An electron and a repulsive charge in a disc with a magnetic field and a Neumann wall: local-energy bounds

In effective atomic units, H = ½(−i∇ + A)² + 1/r acts in the 2D continuum region r < 2, with ∂ψ/∂r = 0 at r = 2. The vector potential A_φ = ½r describes a uniform field B = 1. States go as e^(imφ). Bound E, the lowest level with m = −1, from both sides. Levels are counted within that sector.

Bounds, including intermediate ones, are rounded outwards (lower ones down, upper ones up). Gaps and shortfalls come from the printed numbers.

Here ½(m/r + A_φ)² = 0.5/r² − 0.5 + 0.125r². Since 1/r − 0.5 + 0.125r² ≥ 0.444, and the lowest level without it is at least 0.4237, E ≥ 0.8677.

Put r = 2x and write the radial function as r f(x). On 0 < x < 1,
  Hf = [−x f″ − 3f′ + (4 − 4x + 4x³)f]/(8x).
The boundary condition is f′(1) = −f(1). If f > 0 inside, E lies between the extremes of the local energy e = Hf/f (Barta). For e to stay finite, f needs f′(0) = (4/3)f(0) (the cusp).

For f = a₀ + a₁x + a₂x² that means 4a₀ − 3a₁ = 0 and a₀ + 2a₁ + 3a₂ = 0, so f = 9 + 12x − 11x². Then e = (25 − 23x + 20x² + 12x³ − 11x⁴)/(18 + 24x − 22x²), which is least near x = 0.51 and greatest at x = 0, so 0.787 ≤ E ≤ 25/18.

Degree 4 allows:
  f = 6 + 8x − 5x² − 8x³ + 5x⁴,
  f′ = 8 − 10x − 24x² + 20x³,
  f″ = −10 − 48x + 60x²,
  8x·Hf = 48x + 68x² − 108x³ + 84x⁴ − 40x⁵ − 32x⁶ + 20x⁷,
  e = (12 + 17x − 27x² + 21x³ − 10x⁴ − 8x⁵ + 5x⁶)/(12 + 16x − 10x² − 16x³ + 10x⁴).
Expand both polynomials in x^j(1 − x)^(6 − j):
j | numerator | denominator | ratio
0 | 12 | 12 | 1.000
1 | 89 | 88 | 1.011
2 | 238 | 250 | 0.952
3 | 323 | 344 | 0.939
4 | 241 | 242 | 0.996
5 | 84 | 84 | 1.000
6 | 10 | 12 | 0.833
The denominators are positive, so f has no other zero and e is a weighted mean of the ratios. Rows 6 and 1, rounded outwards, prove 0.833 ≤ E ≤ 1.012.

Degree 6 does better:
  f = 27 + 36x − 21x² − 32x³ + 9x⁴ + 16x⁵ − 7x⁶,
  f′ = 36 − 42x − 96x² + 36x³ + 80x⁴ − 42x⁵,
  f″ = −42 − 192x + 108x² + 320x³ − 210x⁴,
  8x·Hf = 204x + 252x² − 152x³ − 252x⁴ + 280x⁵ − 220x⁶ + 64x⁷ + 64x⁸ − 28x⁹,
  e = (51 + 63x − 38x² − 63x³ + 70x⁴ − 55x⁵ + 16x⁶ + 16x⁷ − 7x⁸)/(54 + 72x − 42x² − 64x³ + 18x⁴ + 32x⁵ − 14x⁶).
Expand both polynomials in x^j(1 − x)^(8 − j):
j | numerator | denominator | ratio
0 | 51 | 54 | 0.9444
1 | 471 | 504 | 0.9345
2 | 1831 | 1974 | 0.9276
3 | 3888 | 4220 | 0.9213
4 | 4960 | 5368 | 0.9240
5 | 3896 | 4168 | 0.9347
6 | 1822 | 1944 | 0.9372
7 | 469 | 504 | 0.9306
8 | 53 | 56 | 0.9464
Rows 3 and 8, rounded outwards, prove 0.9213 ≤ E ≤ 0.9465. Subdivision sharpens that to 0.9269 ≤ E ≤ 0.9465, with e least near x = 0.39.

The next level in the sector is Δ ≈ 3.45 higher. Polynomials fitted to flatten e about a numerical solution's energy, checked exactly, give:
degree | lower | upper | gap/Δ | seconds
4 | 0.905 | 0.950 | 0.013 | 0.007
6 | 0.9343 | 0.9368 | 7.2e-4 | 0.009
8 | 0.935472 | 0.935546 | 2.1e-5 | 0.01
10 | 0.9355096 | 0.9355112 | 4.6e-7 | 0.02

At E ≈ 0.9355 the eigenfunction's series begins 1 + 1.33x − 0.769x² − 1.23x³ + 0.330x⁴ + 0.592x⁵, and f/27 begins 1 + 1.33x − 0.778x² − 1.19x³ + 0.333x⁴ + 0.593x⁵. The printed f of degree 6 has ⟨r⟩ ≈ 1.550, against 1.549 for the eigenfunction (both uncertified). Its bounds are 0.0057 Δ apart, while its mean energy is only 1.5e-6 Δ above E (from unrounded values). The comparison bound falls short of the best upper bound by 0.020 Δ (potential's minimum).

The sector's lowest level of H + g/r is concave in g, with slope ⟨1/r⟩. Local-energy bounds put it above 1.00456 at g = 0.1, above 0.86614 at g = −0.1 and below 0.93552 at g = 0. The two chords give 0.6904 ≤ ⟨1/r⟩ ≤ 0.6938.